Relaxation rate of a birth–death process with division

A count n = 0, 1, 2, … rises by one at rate b(n) = 12 + n (inflow + division) and falls by one at rate d(n) = 6n + 0.2n(n − 1) (decay + pairwise competition). Bound the generator's gap Δ, with no cut-off on n.

Bounds are rounded outwards (lower ones down, upper ones up), and the constant B in Hardy's inequality is rounded up. Percentages come from the printed bounds.

For any observable f, the differences f(n+1) − f(n) decay under a tridiagonal matrix whose row n is −d(n), a(n) = b(n) + d(n+1), −b(n+1). Constants drop out, so its lowest level is Δ. A positive trial vector with successive ratios v(n) gives Chen's Barta-type bound Δ ≥ inf κ(n), κ = a(n) − d(n)/v(n−1) − b(n+1)v(n).
With v = 1, κ = 0.4n + 5, and runs 5, 5.4, 5.8, 6.2, 6.6, 7, …. Its least value is at n = 0, so Δ ≥ 5.

From π(n+1)/π(n) = b(n)/d(n+1), the equilibrium π runs 0.123, 0.245, 0.257, 0.187, 0.107, 0.050, 0.020, 0.0072, 0.0023, …, with median 2. Hardy's inequality gives Δ ≥ 1/(4B), where B is the largest product of a tail's probability and the resistance Σ1/(πb) between it and the median. From the unrounded π, the largest on each side are 0.1226 × 0.9931 for n ≤ 0 and 0.1875 × 0.6333 for n ≥ 4. So Δ ≥ 1/(4 × 0.122) ≥ 2.04.

To force κ ≥ x, take p(n) = b(n+1)v(n) from the pivots p(n) = a(n) − x − b(n)d(n)/p(n−1):
n | b | d | a | p at x = 5.8, rounded down | at 5.9, up
0 | 12 | 0 | 18 | 12.2 | 12.1
1 | 13 | 6 | 25.4 | 13.2 | 13.06
2 | 14 | 12.4 | 33.2 | 14.24 | 14.01
3 | 15 | 19.2 | 41.4 | 15.37 | 14.95
4 | 16 | 26.4 | 50 | 16.71 | 15.85
5 | 17 | 34 | 59 | 18.6 | 16.64
6 | 18 | 42 | 68.4 | – | 17.07
7 | 19 | 50.4 | 78.2 | – | 16.21
8 | 20 | 59.2 | 88.4 | – | 9.459
9 | 21 | 68.4 | 99 | – | −58.75
As p(5) ≥ b(6), continue with v = 1. Then κ(6 + j) − 5.8 ≥ 0.4j + 1.6 ≥ 0, so Δ ≥ 5.8. The pivot −58.75 shows that a finite block has a level at or below 5.9, so Δ ≤ 5.9.

The same two tests, with x optimized:
pivots kept | tail v | Δ ≥ | Δ ≤ | width over the best upper bound | seconds
2 | 1 | 5.27 | 12.2 | 118% | 0.02
4 | 1 | 5.66 | 7.66 | 34% | 0.03
6 | 1 | 5.835 | 6.29 | 7.7% | 0.02
8 | 1 | 5.8763 | 5.947 | 1.2% | 0.02
10 | 1 | 5.88190 | 5.8889 | 0.12% | 0.02
12 | 1 | 5.88239 | 5.88288 | 0.0083% | 0.03
14 | 1 | 5.88242 | 5.88245 | <0.001% | 0.03

So 5.88242 ≤ Δ ≤ 5.88245, a width of under 0.001% of the upper bound. Hardy reaches 35% of that bound, and v = 1 reaches 85%. The test function n has ⟨b⟩/Var n ≈ 14.2/2.40, about 1.01 times that bound (uncertified).